Contact forces on a line: energy bounds for ABCD with masses 3 : 1 : 1 : 1

Particles on a continuous line, at zero total momentum, have H = Σpᵢ²/2mᵢ − Σgᵢⱼ δ(xᵢ − xⱼ), with ħ = 1, masses m_A = 3, m_B = 1, m_C = 1 and m_D = 1, and couplings g_AB = 2, g_AC = 2, g_AD = 1, g_BC = 1, g_BD = 2 and g_CD = 3. Bound the bottom E of the spectrum of ABCD, and test its stability.

Bounds given as decimals are rounded outwards (lower ones down, upper ones up), and decimal values of ε down. Percentages come from the printed numbers.

Pairs. If the kinetic energy is shared out as Σaᵢⱼpᵢⱼ², with pᵢⱼ conjugate to xᵢ − xⱼ, each attractive pair contributes at least −g²/4a. With μ the reduced mass, the naive a = 1/(6μ) drops the pairs' overall motion, and Hall and Post's a = (mᵢ + mⱼ)/(2μΣm) does not. Their optimized version also mixes spectators' momenta into each pᵢⱼ (particles are numbered alphabetically). Percentages are gaps to the best upper bound, relative to its size.
The attractive pairs AB, AC, AD, BC, BD and CD get a = (2/9, 2/9, 2/9, 1/3, 1/3, 1/3) and E ≥ −9/2 − 9/2 − 9/8 − 3/4 − 3 − 27/4 = −165/8 (94%), or a = (4/9, 4/9, 4/9, 1/3, 1/3, 1/3) and E ≥ −9/4 − 9/4 − 9/16 − 3/4 − 3 − 27/4 = −249/16 (47%). With p₁₂ = (p₁ − p₂)/2 + (13/60)p₃ + (3/20)p₄, p₁₃ = (p₁ − p₃)/2 + (11/56)p₂ + (3/56)p₄, p₁₄ = (p₁ − p₄)/2 + (5/31)p₂ + (3/31)p₃, p₂₃ = (p₂ − p₃)/2 − (1/41)p₁ − (3/41)p₄, p₂₄ = (p₂ − p₄)/2 + (1/80)p₁ − (7/80)p₃ and p₃₄ = (p₃ − p₄)/2 + (3/68)p₁ − (1/68)p₂, the shares can be a = (0.4218, 0.3988, 0.2079, 0.2431, 0.4837, 0.6752), rounded down, and E ≥ −12.51 (18%).

Orderings. Cut space into the orderings of the particles, and split each contact's g into shares y and y′ for the two orderings that meet there. In one ordering, give the particles numbers u that step up by y from left to right. Completing the squares |∂ᵢΨ + 2mᵢuᵢΨ|², with Σmu shifted to 0, absorbs those shares and leaves the energy ε = −2[Σmu² − (Σmu)²/Σm], so E ≥ min ε. One choice is y = g/2. Another is Barta's, 2mᵢuᵢ = −∂ᵢ ln ψ for ψ = exp(−Σκᵢⱼ|xᵢ − xⱼ|) with κ = μg, and then ε is ψ's local energy. Mirror images are counted together.
Here κ = 3/2 (AB), 3/2 (AC), 3/4 (AD), 1/2 (BC), 1 (BD) and 3/2 (CD).
ordering | ε for y = g/2 | 2mu from ψ | its ε
ABCD | −173/12 | −15/4, 0, 1/2, 13/4 | −31/4
ABDC | −245/12 | −15/4, 0, 1/4, 7/2 | −17/2
ACBD | −32/3 | −15/4, −1/2, 1, 13/4 | −33/4
ACDB | −68/3 | −15/4, −1/2, 5/4, 3 | −31/4
ADBC | −23/3 | −15/4, −7/4, 2, 7/2 | −12
ADCB | −38/3 | −15/4, −7/4, 5/2, 3 | −23/2
BACD | −173/12 | −3, −3/4, 1/2, 13/4 | −10
BADC | −39/4 | −3, −3/4, 1/4, 7/2 | −43/4
BCAD | −17/3 | −3, −5/2, 9/4, 13/4 | −55/4
BDAC | −20/3 | −3, −5/4, 3/4, 7/2 | −23/2
CABD | −32/3 | −7/2, −3/4, 1, 13/4 | −12
CBAD | −17/3 | −7/2, −2, 9/4, 13/4 | −57/4
Halving is limited by ACDB, where u = (0, 1, 5/2, 7/2) and E ≥ −2[39/2 − 7²/6] = −68/3 (113%). Barta's choice is limited by CBAD, and gives E ≥ −57/4 (34%).

Best shares. Maximizing min ε, with y + y′ ≥ g at each contact, is a convex problem, whose solution is rounded here. The last column compares its multipliers with the orderings' probabilities in the best one-term trial state, each rounded so that they add up to 1.
ordering | y | ε | probability
ABCD | 0.798, 0.322, 1.504 | −10.68 | 0.070 / 0.081
ABDC | 0.726, 0.401, 1.496 | −10.68 | 0.069 / 0.078
ACBD | 0.664, 0.678, 1.223 | −10.68 | 0.065 / 0.074
ACDB | 0.525, 1.121, 0.777 | −10.68 | 0.071 / 0.081
ADBC | −0.004, 1.599, 0.713 | −10.68 | 0.060 / 0.059
ADCB | −0.04, 1.879, 0.287 | −10.68 | 0.068 / 0.067
BACD | 1.202, 0.597, 1.363 | −10.68 | 0.111 / 0.110
BADC | 1.274, 0.307, 1.637 | −10.68 | 0.108 / 0.107
BCAD | 0.337, 1.403, 1.04 | −10.69 | 0.095 / 0.083
BDAC | 0.985, 0.693, 1.475 | −10.68 | 0.100 / 0.097
CABD | 1.336, 0.774, 1.015 | −10.67 | 0.097 / 0.089
CBAD | 0.663, 1.226, 1.004 | −10.68 | 0.086 / 0.074
So E ≥ −10.69, and with six decimals in y, E ≥ −10.675 (0.52%, 0.08 s).

Upper bounds. The state exp(−Σ c × gap between neighbours) is continuous if each rate c depends only on the two groups that the gap separates, and an ordering then has weight Π1/c, as does its mirror image.
Barta's ψ has c = 15/4 (A|BCD), 3 (B|ACD), 7/2 (C|ABD), 13/4 (D|ABC), 15/4 (AB|CD), 17/4 (AC|BD) and 11/2 (AD|BC), and the weighted mean of its ε gives E ≤ −10.50. Rates (4.1, 3, 3.4, 3.3, 4, 4.4, 5.3) give −10.575, and a sum of six such terms gives −10.620 (4.6 s).

Result. The same method bounds the fragments, whose energies are the break-up thresholds. For the whole cluster, −10.675 ≤ E ≤ −10.620. The thresholds obey E(ACD) ≥ −5.321, E(BCD) ≥ −4.301, E(ABC) ≥ −4.000 and E(ABD) ≥ −3.756, and the rest are no lower than the last, so ABCD is stable by at least 5.2.